Anharmonic zero-point energy of OF₂

In dimensionless normal coordinates q ∈ ℝ³, without rotational and Coriolis terms, model OF₂ by H = Σωᵢ(pᵢ² + qᵢ²)/2 + V₃ + V₄ + 0.008Σqᵢ⁶, with pᵢ = −i∂ᵢ. In cm⁻¹, ω₁ = 1016 (O–F stretch), ω₂ = 890 (O–F stretch) and ω₃ = 482 (bend), and

V₃ = −34q₁³ − 22q₁²q₃ − 128q₁q₂² − 24q₂²q₃ − 14q₃³,
V₄ = 1.2q₁⁴ + 15q₁²q₂² − 0.8q₁²q₃² + 6.9q₁q₂²q₃ + 3q₂⁴ − 3.7q₂²q₃² + 0.81q₃⁴.

These are the leading terms, rounded, of a fit to B3LYP/def2-TZVPP gradients, and the sextic wall is added by hand. Bound the lowest eigenvalue E. All claims are about this model, not about experiment.

Bounds, including any figure marked "at least", are rounded outwards (lower ones down, upper ones up), and the threshold for t is rounded up. Widths and percentages come from the printed numbers.

The wall is needed. Without it, the potential along q = t(0, 2, 3) is 3949t² − 666t³ − 19.59t⁴, negative beyond t = 5.15, so a wave packet moved out there has arbitrarily low energy.

The harmonic ground state has energy 1194, plus ¾(1.2 + 3 + 0.81) + ¼(15 − 0.8 − 3.7) = 6.3825 from V₄ and 0.045 from the wall. So E ≤ 1200.4275. At second order, V₃'s mean slopes lower this by 115²/2032 + 44²/964 = 8.52, and its three-quantum states by 1.96 (1.46 from q₁q₂²). The result, 1189.95, is no bound.

For polynomials Wᵢ(q), ‖(∂ᵢ + Wᵢ)ψ‖² ≥ 0 says that pᵢ² ≥ ∂ᵢWᵢ − Wᵢ². So E ≥ L if the potential plus Σωᵢ(∂ᵢWᵢ − Wᵢ²)/2 − L is a sum of squares. A semidefinite program finds W and Gram matrices of sizes 13 and 7, which are then made exact and checked. The slack is the distance from L to the best upper bound, 1190.12, relative to the 10.3 by which the harmonic state lies above that.

terms in Wᵢ | coefficients | L | slack | time
linear | 7 | 907.0 | 2750% | 100 ms
linear, and qᵢ², qᵢ³ | 12 | 1077.8 | 1090% | 100 ms
any quadratic (without qᵢ³) | 17 | 1174.9 | 148% | 100 ms
cubic in qᵢ and one other mode | 30 | 1188.0 | 21% | 100 ms
any cubic | 33 | 1188.1 | 20% | 100 ms

Ritz's method gives E ≤ 1192.01 with up to 2 quanta (10 states), 1190.13 with up to 4 quanta (35 states) and 1190.12 with up to 6 quanta (84 states). Up to 14 quanta change none of these digits.

The last certificate's largest terms are

W₁ ≈ 0.999q₁ − 0.075 − 0.042q₂² − 0.033q₁² − 0.014q₁q₃
W₂ ≈ 1.001q₂ − 0.094q₁q₂ − 0.016q₂q₃ − 0.003q₂q₃² + 0.002q₁²q₂
W₃ ≈ 0.998q₃ − 0.059 − 0.029q₃² − 0.02q₂² − 0.016q₁²

To first order, −128q₁q₂² calls for 2·(−128)/2796 = −0.092 as the coefficient of q₁q₂ in W₂; the optimum has −0.094. The dual program is a relaxation: it minimizes the energy over moments of q that obey just these inequalities. The next table gives the fall in L when one Wᵢ alone is kept linear, and uncertified moments for linear W / cubic W / the best Ritz state.

mode | loss | ⟨q⟩ | ⟨q²⟩ | ⟨q⁴⟩
1 (1016) | 94 | 0.046 / 0.113 / 0.113 | 0.650 / 0.519 / 0.517 | 36.77 / 0.64 / 0.81
2 (890) | 31 | 0 | 0.655 / 0.507 / 0.505 | 25.95 / 0.52 / 0.77
3 (482) | 23 | 0.061 / 0.093 / 0.092 | 0.784 / 0.514 / 0.513 | 54.20 / 0.78 / 0.80

Of the first row's slack, the second row (one-mode terms) removes 60%, and the fourth (those and pairs of modes) 99.25%. For this model of OF₂, 1188.1 ≤ E ≤ 1190.12, a width of 0.17% of E. The harmonic value 1194 is too high by at least 3.8, and the second-order one is not excluded. With the wall raised from 0.008, the same methods give [1188.9, 1190.3] (width 1.4) at 0.024 and [1189.77, 1190.56] (width 0.79) at 0.08.

Gaps and ratios use the printed bounds unless stated. Intermediate decimals and uncertified values are each rounded from full precision. The final lower bound is the row 'any cubic', and needs its whole certificate, not just the terms printed.